Replacing the long-range repulsion in a C₁₂H₁₂ non-Kekulé diradical with one octagon by a short-range lower bound

The molecule is C₁₂H₁₂, with the SMILES [CH2]C1=CC=CC([CH2])=C(C=C)C=C1. Its 12 carbons, numbered in that order, have one π orbital each, and the 12 bonds are 1–2–…–7, 8–9–10, 11–12, 2–12, 6–8 and 8–11. The Hamiltonian is H = −t Σ hᵢⱼ + U Σ nᵢ↑nᵢ↓ + Σ Vᵢⱼ(nᵢ − 1)(nⱼ − 1), where hᵢⱼ = Σσ (c†ᵢσ cⱼσ + h.c.) hops along a bond. Here t = 2.4 eV and U = 8 eV. The geometry is idealized as flat, with bonds of 1.4 Å, regular rings, radial bonds from the rings and 120° angles in the chains; 6–8–9–10 is trans. The last sum has each pair of atoms once. At r Å apart, Vᵢⱼ is the screened form U/(2√(1 + 0.6117r²)) rounded to 0.01 eV, which at the shortest distances gives 2.70 eV at 1.40 Å, 1.93 eV at 2.328 Å and 1.87 eV at 2.42 Å.

E₀ is the lowest energy of this finite Pariser–Parr–Pople model with 12 π electrons. How much of the repulsion can a short-range model keep, while staying below it as an operator?

Bounds are rounded outwards (lower ones down, upper ones up), and the uniform repulsion W is rounded down. Errors come from the printed numbers.

Up to one-body terms the repulsion is ½Σᵢⱼ Vᵢⱼnᵢnⱼ, with Vᵢᵢ = U. Some of its rows are:
atom 1: 8.00, 2.70, 1.93, 1.30, 1.05, 0.98, 0.78, 1.05, 0.84, 0.80, 1.30, 1.93
atom 2: 2.70, 8.00, 2.70, 1.77, 1.42, 1.32, 0.98, 1.42, 1.05, 0.95, 1.77, 2.70
atom 3: 1.93, 2.70, 8.00, 2.70, 1.77, 1.42, 1.05, 1.32, 0.98, 0.85, 1.42, 1.77
atom 4: 1.30, 1.77, 2.70, 8.00, 2.70, 1.77, 1.30, 1.42, 1.05, 0.86, 1.32, 1.42
atom 5: 1.05, 1.42, 1.77, 2.70, 8.00, 2.70, 1.93, 1.77, 1.30, 1.00, 1.42, 1.32
atom 6: 0.98, 1.32, 1.42, 1.77, 2.70, 8.00, 2.70, 2.70, 1.93, 1.33, 1.77, 1.42

Put xᵢ = nᵢ − 1, so that Σxᵢ = 0; all eigenvalues below are on such neutral vectors. If V − W is positive semidefinite on them, dropping ½x·(V − W)x can only lower the energy. This is Onsager's argument, and it leaves the repulsion W and a one-body potential. The simpler model's ground state, tried in the full H, also gives an upper bound. A uniform on-site W can be as large as V's least eigenvalue, 4.576 eV, whose charge pattern is (0.05, −0.30, 0.25, −0.26, 0.29, −0.44, 0.12, 0.48, −0.21, 0.08, −0.35, 0.28). With W = 4.57 eV, the dropped term's mean in H's numerical ground state is spread over V's eigenvectors as follows.

eigenvalue v | ⟨x²⟩ along it | ½(v − 4.57)⟨x²⟩
4.576 | 0.5472 | 0.002
4.733 | 0.5060 | 0.041
4.828 | 0.5072 | 0.065
5.132 | 0.4655 | 0.131
5.286 | 0.4163 | 0.149
5.748 | 0.2938 | 0.173
5.816 | 0.3285 | 0.205
6.813 | 0.1787 | 0.200
7.147 | 0.1360 | 0.175
9.195 | 0.0817 | 0.189
10.865 | 0.0744 | 0.234

A small semidefinite program then chooses, for each of three ranges, a W that is positive semidefinite on neutral vectors and makes that mean nearly least, and V − W ⪰ 0 is checked exactly after rounding. The longest-ranged W is not shown. The table has each entry where some W isn't 0.

atom or pair | V | W on-site | W up to one bond
1 | 8.00 | 5.87 | 5.61
2 | 8.00 | 4.31 | 4.92
3 | 8.00 | 4.88 | 5.78
4 | 8.00 | 4.39 | 5.99
5 | 8.00 | 5.03 | 5.39
6 | 8.00 | 4.16 | 5.11
7 | 8.00 | 5.92 | 5.63
8 | 8.00 | 4.58 | 5.52
9 | 8.00 | 4.21 | 5.54
10 | 8.00 | 5.87 | 5.98
11 | 8.00 | 4.41 | 5.40
12 | 8.00 | 4.94 | 5.74
1–2 | 2.70 | 0 | 0.07
2–3 | 2.70 | 0 | 0.34
2–12 | 2.70 | 0 | 0.32
3–4 | 2.70 | 0 | 0.81
4–5 | 2.70 | 0 | 0.61
5–6 | 2.70 | 0 | 0.30
6–7 | 2.70 | 0 | 0.22
6–8 | 2.70 | 0 | 0.45
8–9 | 2.70 | 0 | 0.47
8–11 | 2.70 | 0 | 0.36
9–10 | 2.70 | 0 | 0.62
11–12 | 2.70 | 0 | 0.61

Each interacting model's energy is certified by Barta's inequality in Lieb's cone of spin-reflection-positive states, in about 7.6 s. The best determinant found, with Sᶻ = 1, gives −20.122 eV, which is 1.801 eV above the last row's upper bound. Errors are measured from that bound, as shares of this correlation energy.

W | largest eigenvalue of V − W | dropped term's mean in H's state | Σ⟨nᵢ↑nᵢ↓⟩ in the simpler model | E₀ ≥ | E₀ ≤ | lower bound's error
none (Hartree) | 10.87 | 9.643 | degenerate | −34.638 | – | 706%
uniform on-site | 6.30 | 1.564 | 1.96 | −23.629 | −21.762 | 95%
on-site | 6.03 | 1.180 | 1.90 | −23.203 | −21.809 | 71%
up to one bond | 4.81 | 0.552 | 1.84 | −22.509 | −21.886 | 33%
up to two bonds | 2.39 | 0.289 | 1.80 | −22.220 | −21.916 | 16%
all of V | 0.00 | 0.000 | 1.77 | −21.924 | −21.923 | –

Cutting V off in the fluctuations x, while keeping the one-body potential, isn't safe. Taking U alone or U and the bonds' Vᵢⱼ as W leaves least eigenvalues of −3.42 and −3.85 eV in V − W, and gives energies of about −17.972 and −21.699 eV, both above E₀.